Lowest level of a hexomino with free and hard walls

· A ·
B C D
E · F

In the union of these 6 unit squares, a particle has the energy ∫|∇ψ|² + ∮αψ², so that ∂ψ/∂n + αψ = 0 on the boundary. Here α = ∞ (hard, ψ = 0) along the left of BE, the right of E and the right of A; and α = 0 (free, or Neumann) on every other wall. Bound the lowest eigenvalue λ, in the continuum. How does λ respond to a change of one wall?

Bounds are rounded outwards (lower ones down, upper ones up). Gaps come from the printed bounds.

Along a straight run of squares, the energy per unit probability is at least the lowest level of an interval with the same length and end coefficients.

direction | runs | length | α at the ends | level ≥
along x | A | 1 | 0, ∞ | 2.467
along x | BCD | 3 | 0, ∞ | 0.274
along x | E | 1 | ∞, ∞ | 9.869
along x | F | 1 | 0, 0 | 0
along y | AC, BE, DF | 2 | 0, 0 | 0

No square's two runs are cheaper than F's, so slicing gives only λ ≥ 0.

From above, try a piecewise bilinear ψ with these corner values:

 ·  1  0  ·
 0  2  0  9
 0  0  9 11
 0  0 14 14

Summed over A to F, ∫|∇ψ|² = (16 + 16 + 268 + 412 + 0 + 106)/6 = 409/3 and ∫ψ² = (28 + 16 + 376 + 2086 + 0 + 5236)/36 = 3871/18. So λ ≤ 2454/3871 ≤ 0.6340.

Hersch's method gives each shared edge its own number p, and adds p∫ψ² over that edge to the energy on one side and −p∫ψ² on the other, which changes nothing in total. Each square then separates into intervals with these Robin coefficients at their ends (α at walls), and λ is at least the lowest square's level. The table gives each interval's two coefficients and its ground state, with rounded constants and coordinates measured within the square, and adds up the exact levels, each rounded down.

square | x ends: ground state | y ends: ground state | level ≥
A | (0, ∞): cos(πx/2) | (−1.3, 0): cosh(1.45(1−y)) | 2.467 − 2.106 = 0.361
B | (∞, −1.3): sinh(0.978x) | (3, 0): cos(1.19(1−y)) | −0.956 + 1.421 = 0.465
C | (1.3, −0.8): sinh(0.682x + 0.58) | (0, 1.3): cos(0.943y) | −0.465 + 0.889 = 0.424
D | (0.8, 0): cos(0.791(1−x)) | (−0.3, 0): cosh(0.577(1−y)) | 0.625 − 0.333 = 0.292
E | (∞, ∞): sin(πx) | (0, −3): cosh(3.01y) | 9.869 − 9.088 = 0.781
F | (0, 0): 1 | (0, 0.3): cos(0.522y) | 0.272

Hence λ ≥ 0.272, set by F. Subdividing tightens this. Each row below uses the optimal p on its grid for the lower bound, and Rayleigh–Ritz with piecewise biquadratic functions for the upper one. Graded parts grow as 1:3:5:… from both ends.

parts per side | numbers p | functions | lower | upper | gap/upper | time
1 | 5 | 28 | 0.297 | 0.499 | 40% | 5 ms
2 equal | 34 | 106 | 0.336 | 0.467 | 28% | 9 ms
4 graded | 164 | 406 | 0.379 | 0.439 | 14% | 20 ms
8 graded | 712 | 1582 | 0.402 | 0.428 | 6.1% | 60 ms
16 graded | 2960 | 6238 | 0.413 | 0.424 | 2.6% | 0.3 s

With a single wall changed, the same two methods give these enclosures of λ, for seven of the twelve walls.

wall | α | lower | upper
right of A | ∞ → 0 | 0.1965 | 0.2009
left of BE | ∞ → 0 | 0.393 | 0.411
right of E | ∞ → 0 | 0.396 | 0.410
bottom of F | 0 → ∞ | 1.235 | 1.280
top of B | 0 → ∞ | 0.425 | 0.441
left of F | 0 → ∞ | 1.581 | 1.658
bottom of E | 0 → ∞ | 0.409 | 0.425